Delsarte–Yudin bounds for 33 particles on a circle with the flat-topped repulsion exp(−(r/1.5)⁴)

N = 33 classical particles lie on the unit circle in ℝ², and r is the chord between two. The energy E sums exp(−(r/1.5)⁴) over all 528 pairs, and E₀ is its minimum. Particles may coincide.

Bounds, including those on the energy's second difference in N, are rounded outwards (lower ones down, upper ones up). Gaps and the slack on the trial come from the printed bounds.

Write exp(−(r/1.5)⁴) as f(t), with t = x·y = 1 − r²/2. For a pair at the angle θ put P_k(t) = cos kθ. By the addition theorem, each structure factor S_k = 1 + (2/33) Σ_pairs P_k(t) is a sum of squares. For h = Σ c_k P_k,
E = 544.5 c₀ − 16.5 h(1) + Σ_pairs (f − h) + 16.5 Σ_(k≥1) c_k S_k,
so E₀ ≥ 544.5 c₀ − 16.5 h(1) if h ≤ f and c₁, c₂, … ≥ 0. Numerically f = 0.502 + 0.534 P₁ + 0.0325 P₂ − 0.0576 P₃ − 0.0149 P₄ + 0.00201 P₅ + 0.00124 P₆ + … The negative P₃ term rules out h = f.

Linear programs find h, and interval arithmetic proves h ≤ f. The dual optimum (uncertified) gives a particle w partners at each contact point t, and its first negative S_k shows the least degree worth trying next.
degree | t (w) with w ≥ 0.01 | f(t) | lower bound | next S_k ≤ −0.002 (k ≤ 33) | seconds
1 | −0.261 (26.2), 1 (5.8) | 0.285, 1 | 219.12 | S₂ = −16 | 0.03
2 | −0.5 (22), 1 (10) | 0.169, 1 | 226.351833 | – | 0.04

The best of 300 descents puts the particles on 3 sites, to within r = 0.02: 3 sites holding 11. Pairs of sites lie at t = −1/2 (×3). Its S_k start 0, 0, 33, 0, 0, 33. Its verified energy gives 226.351833 ≤ E₀ ≤ 226.351834. Random positions average 265.28, so the correlation energy (the amount that the upper bound saves) is 38.93. Relative to the correlation energy, the gap is 19% at degree 1 and under 0.0001% at 2.

A short certificate is exactly
h = 0.44599 + 0.5029 P₁ + 0.0511 P₂,
with h ≤ f proved on 11 subintervals. It has h(1) = 0.99999 against f(1) = 1, so E₀ ≥ 226.3417. Its slack on the trial is 0.0101. From unrounded values, the S_k supply under 0.1% of that. The table shares out the rest, assigning the trial's pairs to the nearest local minimum of f − h.
t | P₁, P₂ | f | h | pairs | share of slack
−0.5 | −0.5, −0.5 | 0.16901 | 0.16899 | 363 | 83.7%
1 | 1, 1 | 1.00000 | 0.99999 | 165 | 16.3%

The same h gives E₀ ≥ 0.222995N² − 0.499995N for every N.
N | lower | trial's sites × occupancy | upper
31 | 198.798 | 1×11 + 2×10 | 199.031
32 | 212.347 | 2×11 + 1×10 | 212.576
33 | 226.3417 | 3×11 | 226.351834
34 | 240.782 | 1×12 + 2×11 | 241.016
35 | 255.669 | 2×12 + 1×11 | 255.900
With the best bounds for 33, this puts E₀(34) − 2E₀(33) + E₀(32) between 0.42 and 0.89.

Must particles come close? If all pairs have r ≥ r₀, h ≤ f is only needed there, and degree 33 gives E ≥ 226.3988 for r₀ = 0.02. That exceeds the upper bound, so every ground state has a pair with r < 0.02.